A Schur complement for hard-core bosons on a tree of five sites

The bonds ⟨ij⟩ are 1–2, 2–3, 2–4, 4–5. N bosons, at most one to a site, have H = Σ [V nᵢnⱼ − t(bᵢ†bⱼ + bⱼ†bᵢ)]. Enclose the lowest eigenvalue E₀ for
  (a) N = 3; t = 3 on 4–5 and 1 elsewhere; V = −4 on 4–5 and 1 elsewhere
  (b) N = 3; t = 2 on 1–2, 2–3 and 1 elsewhere; V = 6 on 1–2, 2–3 and −4 elsewhere
  (c) N = 3; t = 1 on 4–5 and 3 elsewhere; V = 1 on 2–4, 8 on 4–5 and −4 elsewhere

Bounds, including intermediate ones, are rounded outwards (lower ones down, upper ones up). Percentages come from the rounded numbers as printed.

(a) No off-diagonal element is positive, so by Perron–Frobenius some ground state is nonnegative and has every symmetry. Up to the site permutation (1 3), the amplitudes (with their weights) are ψ₁ on 11100 (1), ψ₂ on 11010 (2), ψ₃ on 11001 (2), ψ₄ on 10110 (1), ψ₅ on 10101 (1), ψ₆ on 10011 (2), ψ₇ on 01011 (1). The weight w counts the configurations that share an amplitude. H is symmetric for the squared norm Σ wψ², and ⟨H⟩ = Σ wψ(Hψ)/Σ wψ². On the amplitudes, H acts as
  (Hψ)₁ = 2ψ₁ − ψ₄
  (Hψ)₂ = 2ψ₂ − 3ψ₃ − ψ₄
  (Hψ)₃ = −3ψ₂ + ψ₃ − ψ₅ − ψ₆
  (Hψ)₄ = −ψ₁ − 2ψ₂ − 3ψ₅
  (Hψ)₅ = −2ψ₃ − 3ψ₄
  (Hψ)₆ = −ψ₃ − 4ψ₆ − ψ₇
  (Hψ)₇ = −2ψ₆ − 3ψ₇

Single out ψ₆, which has the lowest diagonal entry. Call its index a, and write Hₐₖ for the coefficient of ψₖ in (Hψ)ₐ. The block Q of the other amplitudes has no positive off-diagonal element. So for any positive vector u, it exceeds the diagonal matrix of the ratios dₖ = (Qu)ₖ/uₖ by a sum of squares. Eliminating those amplitudes then proves H ≥ E, if E is below every dₖ and Σₖ HₐₖHₖₐ/(dₖ − E) ≤ Hₐₐ − E. With u = (1, 2, 3, 3, 3, 8) the ratios are −1, −4, −2, −14/3, −5, −3, and E = −5.22 passes:
  1/(−2 + 5.22) + 2/(−3 + 5.22) ≤ 1.2115 ≤ −4 + 5.22 = 1.22.

With u = (2, 6, 10, 8, 9, 32) the ratios are −2, −13/3, −17/10, −41/8, −44/9, −3, and E = −5.2 passes:
  1/(−17/10 + 5.2) + 2/(−3 + 5.2) ≤ 1.1949 ≤ −4 + 5.2 = 1.2.

For an upper bound, ψ = (1, 3, 6, 4, 5, 23, 21) has Hψ = (−2, −16, −31, −22, −24, −119, −109) and ⟨H⟩ = (−2 − 96 − 372 − 88 − 120 − 5474 − 2289)/(1 + 18 + 72 + 16 + 25 + 1058 + 441) = −8441/1631 ≤ −5.1753. Second-order perturbation theory, Hₐₐ − Σₖ HₐₖHₖₐ/(Hₖₖ − Hₐₐ), gives −4 − 1/5 − 2 = −6.2, provably too low.

Hence −5.2 ≤ E₀ ≤ −5.1753, a gap of 2.1% of the trial energy's depth below the best unsymmetrized configuration (at −4). Numerically (uncertified) E₀ ≈ −5.1767, so the lower bound has 94% of the slack.

(b) Now
  (Hψ)₁ = 12ψ₁ − ψ₄
  (Hψ)₂ = 2ψ₂ − ψ₃ − 2ψ₄
  (Hψ)₃ = −ψ₂ + 6ψ₃ − 2ψ₅ − ψ₆
  (Hψ)₄ = −ψ₁ − 4ψ₂ − ψ₅
  (Hψ)₅ = −4ψ₃ − ψ₄
  (Hψ)₆ = −ψ₃ − 4ψ₆ − 2ψ₇
  (Hψ)₇ = −4ψ₆ − 8ψ₇

Single out ψ₇. With u = (1, …, 1) the ratios are 11, −1, 2, −6, −5, −5, and E = −9.71 passes:
  8/(−5 + 9.71) ≤ 1.6986 ≤ −8 + 9.71 = 1.71.

With u = (1, 1, 1, 1, 1, 2) the ratios are 11, −1, 1, −6, −5, −9/2, and E = −9.58 passes:
  8/(−9/2 + 9.58) ≤ 1.5749 ≤ −8 + 9.58 = 1.58.

For an upper bound, ψ = (0, 0, 1, 0, 0, 11, 29) has Hψ = (0, −1, −5, 0, −4, −103, −276) and ⟨H⟩ = (−10 − 2266 − 8004)/(2 + 242 + 841) = −2056/217 ≤ −9.4746. Second-order perturbation theory gives −8 − 2 = −10, provably too low.

Hence −9.58 ≤ E₀ ≤ −9.4746, a gap of 7.1% of the trial energy's depth below the best unsymmetrized configuration (at −8). Numerically E₀ ≈ −9.4788, so the lower bound has 96% of the slack.

(c) Now
  (Hψ)₁ = −8ψ₁ − 3ψ₄
  (Hψ)₂ = −3ψ₂ − ψ₃ − 3ψ₄
  (Hψ)₃ = −ψ₂ − 4ψ₃ − 3ψ₅ − 3ψ₆
  (Hψ)₄ = −3ψ₁ − 6ψ₂ − ψ₅
  (Hψ)₅ = −6ψ₃ − ψ₄
  (Hψ)₆ = −3ψ₃ + 8ψ₆ − 3ψ₇
  (Hψ)₇ = −6ψ₆ + 9ψ₇

Single out ψ₁. With u = (3, 3, 5, 3, 1, 1) the ratios are −9, −9, −21/5, −23/3, −4, 3, and E = −9.66 passes:
  9/(−21/5 + 9.66) ≤ 1.6484 ≤ −8 + 9.66 = 1.66.

With u = (10, 7, 19, 7, 2, 1) the ratios are −47/5, −65/7, −67/19, −61/7, −4, −3, and E = −9.51 passes:
  9/(−67/19 + 9.51) ≤ 1.5041 ≤ −8 + 9.51 = 1.51.

For an upper bound, ψ = (28, 7, 4, 14, 4, 1, 0) has Hψ = (−266, −67, −38, −130, −38, −4, −6) and ⟨H⟩ = (−7448 − 938 − 304 − 1820 − 152 − 8)/(784 + 98 + 32 + 196 + 16 + 2) = −5335/564 ≤ −9.4592. Second-order perturbation theory gives −8 − 9/8 = −9.125, provably too high.

Hence −9.51 ≤ E₀ ≤ −9.4592, a gap of 3.5% of the trial energy's depth below the best unsymmetrized configuration (at −8). Numerically E₀ ≈ −9.4640, so the lower bound has 91% of the slack.